Three-index conditions on a few orbitals: the phosphonium ion (PH₄⁺), (8e, 8o)

The model geometry is Td, with these bond lengths in Å: each P–H 1.40. H is the Coulomb Hamiltonian of 8 electrons in the 8 natural orbitals of a ¹A₁ CASSCF/cc-pVDZ solution, with 5 inner orbitals (3 a₁, 1 b₁, 1 b₂) kept full. This finite model is defined by its integrals in double precision, and its lower bounds say nothing about the continuum.

Orbitals (C2v labels; main atomic weights):
1 (a₁): σ(P–H); P 3s 61%, H 1s 33%
2 (a₁): σ(P–H); P 3p 49%, H 1s 48%
3 (b₁): σ(P–H1, P–H2); P 3p 49%, H1/H2 1s 48%
4 (b₂): σ(P–H3, P–H4); P 3p 49%, H3/H4 1s 48%
5 (a₁): σ*(P–H); H 1s 60%, P 3s 36%
6 (a₁): σ*(P–H); H 1s 50%, P 3p 47%
7 (b₁): σ*(P–H1, P–H2); H1/H2 1s 50%, P 3p 47%
8 (b₂): σ*(P–H3, P–H4); H3/H4 1s 50%, P 3p 47%

The determinant Φ with occupations |22220000⟩ lies at −342.7845 hartree. E is H's lowest singlet eigenvalue, in millihartree (mEh) from there, and −E will be called the correlation energy. On which orbitals must T1 and T2′ be imposed to mend the DQG lower bound?

Energy bounds are rounded outwards (lower ones down, upper ones up). The gaps and percentages that follow come from the printed numbers.

⟨H⟩ is linear in the one- and two-electron density matrices (the moments), so its minimum under conditions that every state obeys is a lower bound, here certified in interval arithmetic. The minimizing moments are called the optimum. With annihilators a, occupations n = a†a and their total N, ⟨B†B⟩ ≥ 0 for any linear combination B of monomials aa (D), a†a† (Q) or a†a (G). For aaa (T1) or a†aa (T2), the three-electron terms cancel in ⟨B†B + BB†⟩ ≥ 0. T2′ is ⟨B†B + CC†⟩ ≥ 0, where C is of type a†aa and B adds single annihilators to it. The moments are spin-invariant, and obey the sum rules ⟨X(N − 8)⟩ = ⟨XS_z⟩ = 0 for X = 1 or a†a.

Full CI (492 ¹A₁ functions) gives a state Ψ with the leading weights |22220000⟩ 0.958, |22020020⟩ 0.0038, |22200002⟩ 0.0038, |21120110⟩ 0.0034, |21210101⟩ 0.0034, |11221100⟩ 0.0029 and occupations 1.987, 1.976, 1.976, 1.976, 0.027, 0.020, 0.020, 0.020. Ψ proves E ≤ −63.4366 and is numerically exact, so a lower bound's gap to that is its own slack. DQG gives E ≥ −79.04 in 0.2 s, a gap of 15.6034 mEh, or 25% of the correlation energy.

Restricted to k orbitals, T1 and T2′ are matrices with one row for each operator, or k(2k² − k + 1) spin-adapted rows. The DQG optimum, with (uncertified) occupations 1.975, 1.973, 1.973, 1.973, 0.026, 0.026, 0.026, 0.026, violates them by over 10⁻⁵ on 13 of the 28 pairs, 56 of the 56 triples and 70 of the 70 quadruples of orbitals. An eigenvalue is the least value of a condition's mean square over B with coefficients of norm 1. Each line below adds the conditions on one of the most violated sets to DQG, or on all sets of a size at once, as separate matrices.
orbitals | rows | lowest eigenvalue | E ≥ | DQG gap closed
{1,2} | 14 | −0.0038 | −78.92 | 0.8%
{7,8} | 14 | −0.0024 | −79.01 | 0.2%
{1,2,5} | 48 | −0.0058 | −78.77 | 1.7%
{1,4,7} | 48 | −0.0049 | −78.76 | 1.8%
{1,3,8} | 48 | −0.0049 | −78.76 | 1.8%
{1,2,5,6} | 116 | −0.011 | −76.85 | 14%
{1,3,5,7} | 116 | −0.010 | −77.01 | 13%
{1,4,5,8} | 116 | −0.010 | −77.01 | 13%
{3,4,7,8} | 116 | −0.0069 | −78.31 | 4.7%
all pairs | 392 | – | −78.83 | 1.3%
all triples | 2688 | – | −77.39 | 11%
all quadruples | 8120 | – | −72.94 | 39%

Now grow the best of those quadruples, 1, 2 [σ(P–H)] and 5, 6 [σ*(P–H)], by adding each time the orbital that exposes the lowest eigenvalue. The DQG optimum violates T1 on the set. Take B₁ = a₅↓a₅↑a₁↑ and B₂ = a₆↓a₆↑a₁↑ (braces are anticommutators).
rounded mean of | Ψ | DQG
{B₁†, B₁} = n₁↑n₅↑n₅↓ + (1−n₁↑)(1−n₅↑)(1−n₅↓) = 1 − n₁↑ − n₅↑ − n₅↓ + n₁↑n₅↑ + n₁↑n₅↓ + n₅↑n₅↓ | 0.0054 | 0.0037
{B₂†, B₂} = n₁↑n₆↑n₆↓ + (1−n₁↑)(1−n₆↑)(1−n₆↓) | 0.0074 | 0.0010
{B₁†, B₂} = [n₁↑ + (1−n₁↑)]a†₅↑a†₅↓a₆↓a₆↑ = a†₅↑a†₅↓a₆↓a₆↑ | 0.0037 | 0.0034
In the last column the cross term's size exceeds the Cauchy–Schwarz limit √(0.0037×0.0010) = 0.0019. For B = B₁ − B₂, ⟨B†B + BB†⟩ = 0.0037 + 0.0010 − 2×0.0034 = −0.0021, against 0.0054 in Ψ.
The DQG optimum violates T2′ on the set. Take B₁ = a†₂↓a₆↑a₁↑ and B₂ = a†₁↓a₅↑a₁↑.
rounded mean of | Ψ | DQG
{B₁†, B₁} = n₁↑(1−n₂↓)n₆↑ + (1−n₁↑)n₂↓(1−n₆↑) = n₂↓ − n₁↑n₂↓ + n₁↑n₆↑ − n₂↓n₆↑ | 0.0081 | 0.0035
{B₂†, B₂} = n₁↑(1−n₁↓)n₅↑ + (1−n₁↑)n₁↓(1−n₅↑) | 0.0037 | 0.0006
{B₁†, B₂} = −[n₁↑ + (1−n₁↑)]a†₁↓a†₆↑a₅↑a₂↓ = −a†₁↓a†₆↑a₅↑a₂↓ | 0.0031 | 0.0035
In the last column the cross term's size exceeds the Cauchy–Schwarz limit √(0.0035×0.0006) = 0.0014. For B = B₁ − B₂, ⟨B†B + BB†⟩ = 0.0035 + 0.0006 − 2×0.0035 = −0.0029, against 0.0056 in Ψ. With 116 rows on {1,2,5,6} (0.3 s), E ≥ −76.85: 14% of the DQG gap is closed.

Adding orbital 3, 4, 7 or 8 would expose an eigenvalue of −0.0037, −0.0037, −0.0052 or −0.0052, so 7 [σ*(P–H1, P–H2)] is next. The previous optimum violates T2′ on the enlarged set. Take B₁ = a†₅↓a₇↑a₆↑ and B₂ = a†₇↓a₆↑a₅↑.
rounded mean of | Ψ | optimum
{B₁†, B₁} = (1−n₅↓)n₆↑n₇↑ + n₅↓(1−n₆↑)(1−n₇↑) = n₅↓ − n₅↓n₆↑ − n₅↓n₇↑ + n₆↑n₇↑ | 0.0075 | 0.0032
{B₂†, B₂} = n₅↑n₆↑(1−n₇↓) + (1−n₅↑)(1−n₆↑)n₇↓ | 0.0052 | 0.0027
{B₁†, B₂} = [n₆↑ + (1−n₆↑)]a†₇↑a†₇↓a₅↓a₅↑ = a†₇↑a†₇↓a₅↓a₅↑ | 0.0037 | 0.0037
In the last column the cross term's size exceeds the Cauchy–Schwarz limit √(0.0032×0.0027) = 0.0029. For B = B₁ − B₂, ⟨B†B + BB†⟩ = 0.0032 + 0.0027 − 2×0.0037 = −0.0015, against 0.0053 in Ψ. With 230 rows on {1,2,5,6,7} (0.4 s), E ≥ −75.18: 25% of the DQG gap is closed.

Adding orbital 3, 4 or 8 would expose an eigenvalue of −0.0081, −0.0042 or −0.0060, so 3 [σ(P–H1, P–H2)] is next. The previous optimum violates T1 on the enlarged set. Take B₁ = a₇↑a₅↑a₃↑ and B₂ = a₇↑a₆↑a₃↑.
rounded mean of | Ψ | optimum
{B₁†, B₁} = n₃↑n₅↑n₇↑ + (1−n₃↑)(1−n₅↑)(1−n₇↑) = 1 − n₃↑ − n₅↑ − n₇↑ + n₃↑n₅↑ + n₃↑n₇↑ + n₅↑n₇↑ | 0.0024 | 0.0015
{B₂†, B₂} = n₃↑n₆↑n₇↑ + (1−n₃↑)(1−n₆↑)(1−n₇↑) | 0.0034 | 0.0011
{B₁†, B₂} = [n₃↑n₇↑ − (1−n₃↑)(1−n₇↑)]a†₅↑a₆↑ = −(1 − n₃↑ − n₇↑)a†₅↑a₆↑ | 0.0025 | 0.0028
In the last column the cross term's size exceeds the Cauchy–Schwarz limit √(0.0015×0.0011) = 0.0013. For B = B₁ − B₂, ⟨B†B + BB†⟩ = 0.0015 + 0.0011 − 2×0.0028 = −0.0030, against 0.0008 in Ψ.
The previous optimum violates T2′ on the enlarged set. Take B₁ = a†₂↓a₆↑a₃↑ and B₂ = a†₃↓a₇↑a₃↑.
rounded mean of | Ψ | optimum
{B₁†, B₁} = (1−n₂↓)n₃↑n₆↑ + n₂↓(1−n₃↑)(1−n₆↑) = n₂↓ − n₂↓n₃↑ − n₂↓n₆↑ + n₃↑n₆↑ | 0.0108 | 0.0087
{B₂†, B₂} = n₃↑(1−n₃↓)n₇↑ + (1−n₃↑)n₃↓(1−n₇↑) | 0.0047 | 0.0028
{B₁†, B₂} = −[n₃↑ + (1−n₃↑)]a†₃↓a†₆↑a₇↑a₂↓ = −a†₃↓a†₆↑a₇↑a₂↓ | 0.0040 | 0.0061
In the last column the cross term's size exceeds the Cauchy–Schwarz limit √(0.0087×0.0028) = 0.0049. For B = B₁ − 2B₂, ⟨B†B + BB†⟩ = 0.0087 + 4×0.0028 − 4×0.0061 = −0.0045, against 0.0136 in Ψ. With 402 rows on {1,2,3,5,6,7} (0.8 s), E ≥ −69.65: 60% of the DQG gap is closed.

Adding orbital 4 or 8 would expose an eigenvalue of −0.0034 or −0.0042, so 8 [σ*(P–H3, P–H4)] is next. The previous optimum violates T1 on the enlarged set. Take B₁ = a₈↓a₆↑a₃↑, B₂ = a₈↓a₅↑a₃↑, B₃ = a₈↓a₇↑a₂↑ and B₄ = a₈↓a₇↑a₁↑.
rounded mean of | Ψ | optimum
{B₁†, B₁} = n₃↑n₆↑n₈↓ + (1−n₃↑)(1−n₆↑)(1−n₈↓) = 1 − n₃↑ − n₆↑ − n₈↓ + n₃↑n₆↑ + n₃↑n₈↓ + n₆↑n₈↓ | 0.011535 | 0.013824
{B₂†, B₂} = n₃↑n₅↑n₈↓ + (1−n₃↑)(1−n₅↑)(1−n₈↓) | 0.011493 | 0.013676
{B₃†, B₃} = n₂↑n₇↑n₈↓ + (1−n₂↑)(1−n₇↑)(1−n₈↓) | 0.007755 | 0.006900
{B₄†, B₄} = n₁↑n₇↑n₈↓ + (1−n₁↑)(1−n₇↑)(1−n₈↓) | 0.004259 | 0.003643
{B₁†, B₂} = [n₃↑n₈↓ − (1−n₃↑)(1−n₈↓)]a†₆↑a₅↑ = −(1 − n₃↑ − n₈↓)a†₆↑a₅↑ | 0.004452 | 0.004103
{B₁†, B₃} = [n₈↓ + (1−n₈↓)]a†₃↑a†₆↑a₇↑a₂↑ = a†₃↑a†₆↑a₇↑a₂↑ | −0.004068 | −0.004691
{B₁†, B₄} = [n₈↓ + (1−n₈↓)]a†₃↑a†₆↑a₇↑a₁↑ = a†₃↑a†₆↑a₇↑a₁↑ | 0.001128 | 0.000678
{B₂†, B₃} = [n₈↓ + (1−n₈↓)]a†₃↑a†₅↑a₇↑a₂↑ = a†₃↑a†₅↑a₇↑a₂↑ | 0.002543 | 0.002454
{B₂†, B₄} = [n₈↓ + (1−n₈↓)]a†₃↑a†₅↑a₇↑a₁↑ = a†₃↑a†₅↑a₇↑a₁↑ | −0.003630 | −0.004093
{B₃†, B₄} = [n₇↑n₈↓ − (1−n₇↑)(1−n₈↓)]a†₂↑a₁↑ = −(1 − n₇↑ − n₈↓)a†₂↑a₁↑ | −0.000135 | 0.001461
For B = 3B₁ − 4B₂ + 5B₃ − 7B₄, the last column gives ⟨B†B + BB†⟩ = 9×0.013824 + 16×0.013676 + 25×0.006900 + 49×0.003643 − 24×0.004103 − 30×0.004691 − 42×0.000678 − 40×0.002454 − 56×0.004093 − 70×0.001461 = −0.003077, against 0.118455 in Ψ.
The previous optimum violates T2′ on the enlarged set. Take B₁ = a†₅↓a₈↑a₆↑, B₂ = a†₆↓a₈↑a₆↑ and B₃ = a†₈↓a₆↑a₅↑.
rounded mean of | Ψ | optimum
{B₁†, B₁} = (1−n₅↓)n₆↑n₈↑ + n₅↓(1−n₆↑)(1−n₈↑) = n₅↓ − n₅↓n₆↑ − n₅↓n₈↑ + n₆↑n₈↑ | 0.0075 | 0.0072
{B₂†, B₂} = n₆↑(1−n₆↓)n₈↑ + (1−n₆↑)n₆↓(1−n₈↑) | 0.0047 | 0.0051
{B₃†, B₃} = n₅↑n₆↑(1−n₈↓) + (1−n₅↑)(1−n₆↑)n₈↓ | 0.0052 | 0.0020
{B₁†, B₂} = −[n₆↑n₈↑ − (1−n₆↑)(1−n₈↑)]a†₆↓a₅↓ = (1 − n₆↑ − n₈↑)a†₆↓a₅↓ | −0.0019 | −0.0022
{B₁†, B₃} = [n₆↑ + (1−n₆↑)]a†₈↑a†₈↓a₅↓a₅↑ = a†₈↑a†₈↓a₅↓a₅↑ | 0.0037 | 0.0039
{B₂†, B₃} = [n₆↑ + (1−n₆↑)]a†₈↑a†₈↓a₆↓a₅↑ = a†₈↑a†₈↓a₆↓a₅↑ | 0.0019 | 0.0016
For B = B₁ + B₂ − 2B₃, the last column gives ⟨B†B + BB†⟩ = 0.0072 + 0.0051 + 4×0.0020 − 2×0.0022 − 4×0.0039 − 4×0.0016 = −0.0061, against 0.0068 in Ψ. With 644 rows on {1,2,3,5,6,7,8} (1.1 s), E ≥ −67.32: 75% of the DQG gap is closed.

Orbital 4 [σ(P–H3, P–H4)] comes last. With 968 rows on {1,2,3,4,5,6,7,8} (2.2 s), E ≥ −63.5402: 99.3% of the DQG gap is closed, and 0.1036 mEh (0.16% of the correlation energy) is left.

Leaving one orbital out loses part of the full gain, from DQG to T1 and T2′ on all orbitals:
orbital | occupation in Ψ | E ≥ | share of the full gain lost
1 [σ(P–H)] | 1.987 | −70.87 | 47%
2 [σ(P–H)] | 1.976 | −69.65 | 39%
3 [σ(P–H1, P–H2)] | 1.976 | −67.32 | 24%
4 [σ(P–H3, P–H4)] | 1.976 | −67.32 | 24%
5 [σ*(P–H)] | 0.027 | −68.95 | 35%
6 [σ*(P–H)] | 0.020 | −70.18 | 43%
7 [σ*(P–H1, P–H2)] | 0.020 | −67.97 | 29%
8 [σ*(P–H3, P–H4)] | 0.020 | −67.97 | 29%

So 6 of the 8 orbitals, with 42% of the rows, bring 61% of what all 8 gain.